Glauber dynamics of the Ising ferromagnet on the honeycomb bilayer

Every site of the honeycomb bilayer (each site has 3 in-plane bonds and 1 interlayer bond) has a spin + or −. A configuration's weight has a factor 4/3 per in-plane bond with equal spins and 6 per interlayer bond with equal spins. At rate 1 each site is redrawn given the rest. Bound the generator's least nonzero decay rate Δ, for all large periodic systems whose sides are multiples of 6 cells.

All bounds and ranges are rounded outwards (lower limits down, upper ones up). The percentage width comes from the printed bounds.

Dobrushin's bound. A one-site difference between two coupled copies heals at rate 1. It spreads to a neighbour no faster than its influence, the total variation by which it changes that neighbour's law. So Δ ≥ 1 − Σ influence. Throughout, outside neighbours are treated as independent, even if shared or adjacent, which only adds cases. A site's law, as one neighbour (the partner) changes, with one row for each value of its odds:
other neighbours | odds +:− without the partner | P(+) if the partner is +, − | influence (decimals rounded up)
in-plane bond:
in-plane ++, interlayer + | 32:3 | 128/137, 8/9 | 56/1233
in-plane ++, interlayer − | 8:27 | 32/113, 2/11 | 126/1243
in-plane +−, interlayer + | 6:1 | 8/9, 9/11 | 7/99
in-plane +−, interlayer − | 1:6 | 2/11, 1/9 | 7/99
in-plane −−, interlayer + | 27:8 | 9/11, 81/113 | 126/1243
in-plane −−, interlayer − | 3:32 | 1/9, 9/137 | 56/1233
interlayer bond:
in-plane +++ | 64:27 | 128/137, 32/113 | 0.6512
in-plane ++− | 4:3 | 8/9, 2/11 | 70/99
in-plane +−− | 3:4 | 9/11, 1/9 | 70/99
in-plane −−− | 27:64 | 81/113, 9/137 | 0.6512
With the largest influences rounded up, 1 − (3·0.1014 + 1·70/99) is about −0.011, so it fails.

Pairs. Minus the generator is a sum H of projectors hₓ = 1 − (conditional average over site x), which commute unless adjacent, so H² ≥ H + Σ{h,h′} over bonds. Also {h,h′} ≥ −c(h + h′), with c the two sites' maximal correlation given the rest. The largest distinct values:
bond | their odds without each other | joint weights | c²
in-plane | 8:27, 8:27 | [[64,162], [162,729]] | 20412²/(226·891·226·891) = 0.01028
interlayer | 4:3, 4:3 | [[16,2], [2,9]] | 140²/(18·11·18·11) = 4900/9801
So the largest c on each bond equals the largest influence, and this gains nothing on Dobrushin.

The coefficient of h may depend on the other sites, which h leaves alone. An exact check shows {h,h′} + ah + a′h′ ≥ 0 with these a, listed by the site's odds without its partner, for partner +, −:
in-plane bond: 32:3 → 0.046, 0.046; 8:27 → 0.104, 0.101; 27:8 → 0.101, 0.104; 6:1 → 0.071, 0.071; 1:6 → 0.071, 0.071; 3:32 → 0.046, 0.046
interlayer bond: 64:27 → 0.792, 0.619; 4:3 → 0.742, 0.687; 27:64 → 0.619, 0.792; 3:4 → 0.687, 0.742
Over its bonds, a site's a add up, for example, to 3·0.046 + 0.792 = 0.93 amid in-plane +++, interlayer +; 3·0.104 + 0.619 = 0.931 amid in-plane +++, interlayer −; 0.046 + 2·0.071 + 0.742 = 0.93 amid in-plane ++−, interlayer +; 0.101 + 2·0.071 + 0.687 = 0.93 amid in-plane ++−, interlayer −; 0.101 + 2·0.071 + 0.687 = 0.93 amid in-plane +−−, interlayer +; 2·0.071 + 0.046 + 0.742 = 0.93 amid in-plane +−−, interlayer −; 3·0.104 + 0.619 = 0.931 amid in-plane −−−, interlayer +. The largest possible sum is 0.931, so Δ ≥ 0.069.

Clusters. A semidefinite program shares the products in H² among the bonds and the connected sets of k sites, so that each set's Σb{h,h′} + Σah is ≥ 0 for every boundary. Then Δ ≥ 1 − Σa, summed over the sets that contain a site.
k | shapes | boundary cases | Δ ≥ (each a constant) | Δ ≥ (each a depends on the neighbours) | unknowns in the latter | seconds
2 | 2 | 31 | fails (≈ −0.011) | 0.0716 | 20 | 0.02
3 | 2 | 187 | 0.0389 | 0.0810 | 81 | 0.2
4 | 6 | 1097 | 0.0809 | 0.0958 | 207 | 10
Without the positive products of non-neighbours, k = 4 gives 0.0946.

Upper bound. Δ ≤ ⟨H²⟩/⟨H⟩ for any test function. Take Σεₓuₓ, with u = 1, −1 on +, − and ε of one sign. With dₓ = hₓuₓ, the ratio is 1 + 2Σ_bonds Re(ε*ε′)⟨dd′⟩/Σ_sites |ε|²⟨d²⟩. Each average lies between its extremes over all boundary conditions of a surrounding patch:
patch | ⟨d²⟩ | ⟨dd′⟩ in-plane | ⟨dd′⟩ interlayer | Δ ≤
8 sites (0.01 s) | 0.424 to 0.453 | −0.0385 to −0.0246 | −0.316 to −0.29 | 0.197
10 sites (0.01 s) | 0.425 to 0.453 | −0.034 to −0.0265 | −0.315 to −0.293 | 0.178
14 sites (0.02 s) | 0.427 to 0.452 | −0.0305 to −0.0282 | −0.314 to −0.298 | 0.154
20 sites (0.5 s) | 0.44 to 0.448 | −0.0304 to −0.0284 | −0.311 to −0.304 | 0.132
Per cell, the last is 1 + (−12·0.0284 − 4·0.304)/(4·0.448). So 0.0958 ≤ Δ ≤ 0.132, a width of 27% of the upper bound.